Certified bond orders and charges of heptalene in the Hubbard model

The molecule is C₁₂H₁₀, with the SMILES C1=CC=C2C=CC=CC=C2C=C1. Its 12 carbons, numbered in that order, have one π orbital each, and the 13 bonds are 1–2–…–12, 1–12 and 4–10. The Hamiltonian is H = −t Σ hᵢⱼ + U Σ nᵢ↑nᵢ↓, where hᵢⱼ = Σσ (c†ᵢσ cⱼσ + h.c.) hops along a bond. Here t = 1 and U = 3, so energies are in units of t.

Consider the lowest state of this finite lattice model with 12 π electrons and total spin S = Sᶻ = 0, or the equal mixture if there are several. We bound its expectation values of 11 local operators X, such as h₁₂, n₄, n₁↑n₁↓ and S₁·S₂. A bond's order is ⟨hᵢⱼ⟩/2.

Bounds are rounded outwards (lower ones down, upper ones up, after a tiny safety margin that can shift even round values). Ratios and percentages come from the printed numbers.

The Hückel levels are −2.278, −1.732, −1.481, −1.317, −1, 0, 0.311, 0.705, 1, 1.732, 1.891 and 2.170, so 12 free electrons close a shell below a gap of 0.311. Atom by atom, the frontier orbitals are (0.41, 0, −0.41, 0, 0.41, 0, −0.41, 0, 0.41, 0, −0.41, 0) at 0 and (0, 0.41, −0.13, −0.37, −0.13, 0.41, 0, −0.41, 0.13, 0.37, 0.13, −0.41) at 0.311. A Lanczos vector of spin 0 over 853,776 determinants shows that the lowest singlet has ⟨H⟩ ≤ −8.5336, against −7.3322 for the best determinant found, a correlation energy of 1.2014. So that singlet's ⟨X⟩ lies between the least and greatest values over all moments that obey its ceiling on ⟨H⟩, make ⟨A†B⟩ a positive semidefinite matrix, and have ⟨A†Z⟩ = 0 for Z = Σnᵢ − 12 and the total Sᶻ and S⁺. They are also invariant under spin rotations and the four permutations of the atoms that preserve H. A and B run over 1, cᵢσ, nᵢ, nᵢ↑nᵢ↓, cᵢ↑cᵢ↓ and the spins Sᵢ and the families below, together with adjoints, spin-rotated images and i ↔ j.

level | added | moments | ⟨H⟩ ≥ | room under the ceiling | room/correlation energy | seconds for all X
1 | nᵢ↓cᵢ↑ on the 12 atoms | 202 | −9.7643 | 1.2307 | 102% | 2.6
2 | Sᶻᵢcⱼ↑ + S⁻ᵢcⱼ↓ on the 13 bonds | 416 | −9.1582 | 0.6246 | 52% | 6.8
3 | Sᶻᵢcₖ↑ + S⁻ᵢcₖ↓ on the 16 pairs i, k two bonds apart; c†ᵢσ cⱼσ′ and cᵢσ cⱼσ′ on the 13 bonds; c†ⱼ↓cᵢ↑cᵢ↓ on the 13 bonds | 1558 | −8.9700 | 0.4364 | 36% | 77
4 | stationarity conditions, ⟨[H, A†B]⟩ = 0, true of any eigenstate, for A and B of the form cᵢ↑ or nᵢ↓cᵢ↑ | 1598 | −8.9686 | 0.4350 | 36% | 93

Each end of each interval on ⟨X⟩ has its own verified certificate.

X | free electrons | level 1 | level 2 | level 3 | level 4 | symmetry-averaged trial state
h₁₂ | 1.237 | [0.42, 1.41] | [0.60, 1.37] | [0.690, 1.323] | [0.800, 1.234] | 1.073
h₂₃ | 1.344 | [0.39, 1.69] | [0.60, 1.56] | [0.712, 1.479] | [0.820, 1.369] | 1.060
h₃₄ | 1.071 | [0.27, 1.39] | [0.46, 1.33] | [0.581, 1.293] | [0.656, 1.199] | 1.065
h₄,₁₀ | 1.005 | [−0.60, 1.85] | [−0.21, 1.68] | [−0.080, 1.536] | [0.153, 1.364] | 0.535
h₁₂ − h₄,₁₀ | 0.232 | [−1.02, 1.77] | [−0.76, 1.36] | [−0.583, 1.217] | [−0.388, 0.948] | 0.538
n₁ | 1.119 | [0.56, 1.44] | [0.69, 1.32] | [0.749, 1.252] | [0.887, 1.120] | 0.987
n₄ | 0.867 | [0.57, 1.42] | [0.68, 1.30] | [0.744, 1.245] | [0.859, 1.124] | 1.012
n₁↑n₁↓ | 0.313 | [−0.01, 0.47] | [0.00, 0.36] | [0.018, 0.310] | [0.075, 0.232] | 0.123
n₄↑n₄↓ | 0.188 | [0.00, 0.46] | [0.01, 0.36] | [0.030, 0.318] | [0.084, 0.252] | 0.153
S₁·S₂ | −0.144 | [−0.71, 0.71] | [−0.50, −0.04] | [−0.412, −0.096] | [−0.370, −0.111] | −0.287
S₄·S₁₀ | −0.095 | [−0.73, 0.73] | [−0.58, 0.20] | [−0.491, 0.160] | [−0.440, 0.146] | −0.023

Level 3 proves that the interaction lowers ⟨n₁↑n₁↓⟩. No level proves that bond 1–2 has a higher order than 4–10, that the interaction lowers ⟨S₁·S₂⟩, that atom 4 has a negative π charge or that atom 1 has a positive π charge, as in the trial state. Subtracting level 4's intervals of h₁₂ and h₄,₁₀ would give [−0.564, 1.081], 1.23 times as wide as bounding the difference itself. Stationarity narrows the intervals by 10% for S₄·S₁₀ up to 54% for n₁.

A worse trial state raises the ceiling. At level 3 the interval for h₄,₁₀ then grows like this:

ceiling raised by | room | interval | width/√room
0 | 0.4364 | [−0.080, 1.536] | 2.4
0.4 | 0.8364 | [−0.379, 1.752] | 2.3
1 | 1.4364 | [−0.719, 1.916] | 2.2
7 | 7.4364 | [−2.001, 2.001] | 1.5

From the first row to the third, the width goes as the room to the power 0.41.